The best order of 6 unequal line charges in a linear harmonic trap

6 classical particles move on the x axis: 3 of kind A (charge q = 1, trap energy 0.5x²), 2 of kind B (charge q = 1, trap energy 2x²) and 1 of kind C (charge q = 4, trap energy 2x²). A pair at distance r adds −qq′ ln r. Find the order in the ground state, and enclose its energy E₀.

Bounds, including the cost of other orders, are rounded outwards (lower ones down, upper ones up), and the closest rival's energy down and its slack up. Percentages come from the printed bounds.

Clusters first. Write each trap energy as kx²/2. The k total 15, so Lagrange's identity bounds the trap energy below by Σ_pairs kk′r²/30, and each pair can be minimized alone.
pair | number | energy | best r | minimum
AA | 3 | (1/30)r² − ln r | 3.873 | −0.8540
AB | 6 | (2/15)r² − ln r | 1.936 | −0.1609
AC | 3 | (2/15)r² − 4 ln r | 3.873 | −3.4161
BB | 1 | (8/15)r² − ln r | 0.968 | 0.5323
BC | 2 | (8/15)r² − 4 ln r | 1.936 | −0.6435
So E₀ ≥ −14.54. The sum of a triple's three such pair energies has the minimum (certified as below) AAA −2.216 (×1), ABA −1.176 (×6), ACA −7.085 (×3), ABB 0.322 (×3), ABC −4.220 (×6), BBC −0.408 (×1). Each pair lies in 4 triples, and dividing the total by 4 gives E₀ ≥ −13.83. The 15 clusters of 4, divided by 6, give −12.50. The 6 clusters of 5, divided by 4, give −11.29.

In a fixed order each pair energy is convex in x′ − x, so it lies above its tangent at trial positions, a constant force qq′/r. The particles then decouple. With G the net force on one from the others, minimizing kx²/2 − Gx gives E ≥ E_trial − Σ (kx − G)²/(2k) for that whole order. Take AAABBC at −3.1, −2.1, −1.3, −0.4, 0.2, 1.8. For each later particle, a row gives the distance, the pair energy and the force on that particle.
A₁ | 1, 0, 1 | 1.8, −0.5878, 0.556 | 2.7, −0.9933, 0.37 | 3.3, −1.1939, 0.303 | 4.9, −6.3569, 0.816
A₂ | 0.8, 0.2231, 1.25 | 1.7, −0.5306, 0.588 | 2.3, −0.8329, 0.435 | 3.9, −5.4439, 1.026
A₃ | 0.9, 0.1054, 1.111 | 1.5, −0.4055, 0.667 | 3.1, −4.5256, 1.29
B₄ | 0.6, 0.5108, 1.667 | 2.2, −3.1538, 1.818
B₅ | 1.6, −1.88, 2.5
particle | G | kx | slack
A₁ | −3.045 | −3.1 | 0.0015
A₂ | −2.299 | −2.1 | 0.020
A₃ | −1.262 | −1.3 | 0.00072
B₄ | −1.416 | −1.6 | 0.0042
B₅ | 0.572 | 0.8 | 0.0065
C₆ | 7.45 | 7.2 | 0.0078
The rows' pair energies sum to −9.1319 − 6.5843 − 4.8257 − 2.643 − 1.88, and the trap adds 14.7350. The minimum for AAABBC is therefore in [−10.371, −10.329].

trial for AAABBC | lower | upper | gap/(Σ_pairs qq′)
equal spacing 1 from −3.3, matched to the equilibrium | −12.6 | −8.9 | 12%
equilibrium rounded to 0.1 | −10.371 | −10.329 | 0.14%
equilibrium rounded to 0.01 | −10.34209 | −10.34128 | 0.0027%
equilibrium rounded to 0.001 | −10.3415494 | −10.3415432 | 2.1×10⁻⁵%
Here Σ_pairs qq′ = 30. Measured from the final upper bound, the cluster bounds leave 14%, 12%, 7.2% and 3.2%.

The closest rival, AABBCA, taken at −2.9, −1.9, −0.7, −0.1, 1.3, 3.1, has the unbalanced forces −0.031, 0.061, 0.158, −0.19, −0.363, 0.065, so it can't go below its energy less its slack, −9.645 − 0.029 = −9.674. Certifying all 30 orders (up to reflection) at their equilibria, in interval arithmetic, took 0.03 s. The table has the lowest 14 and the highest two.
rank | order | spacings | E, at least
1 | AAABBC | 0.95, 0.84, 0.92, 0.57, 1.65 | −10.3415450
2 | AABBCA | 1.02, 1.20, 0.57, 1.38, 1.85 | −9.657
3 | AABBAC | 1.02, 1.18, 0.55, 0.64, 1.50 | −9.10
4 | AABABC | 1.00, 1.16, 0.47, 0.59, 1.65 | −9.02
5 | ABABCA | 1.55, 0.41, 0.66, 1.40, 1.84 | −7.41
6 | AACBBA | 0.96, 1.60, 1.17, 0.56, 1.63 | −7.30
7 | ABABAC | 1.54, 0.40, 0.64, 0.65, 1.49 | −6.85
8 | ABBACA | 1.61, 0.53, 0.52, 1.36, 1.82 | −6.85
9 | ABAABC | 1.52, 0.38, 0.57, 0.58, 1.65 | −6.68
10 | AABCBA | 1.00, 1.24, 1.06, 0.94, 1.64 | −6.34
11 | ABBAAC | 1.60, 0.52, 0.49, 0.64, 1.46 | −6.26
12 | AAABCB | 0.94, 0.83, 0.97, 1.18, 0.83 | −4.43
13 | ACBAAB | 1.83, 1.41, 0.67, 0.56, 0.32 | −3.96
14 | AACBAB | 0.95, 1.59, 1.19, 0.73, 0.35 | −3.88
29 | BAAACB | 0.29, 0.51, 0.60, 1.25, 0.78 | 3.41
30 | BAACAB | 0.30, 0.53, 1.23, 1.13, 0.31 | 3.74
The first equilibrium's energy is at most −10.3415449. So −10.3415450 ≤ E₀ ≤ −10.3415449, and the ground state is AAABBC. Any inequivalent order costs at least 0.68 more, about 2.3% of Σ_pairs qq′.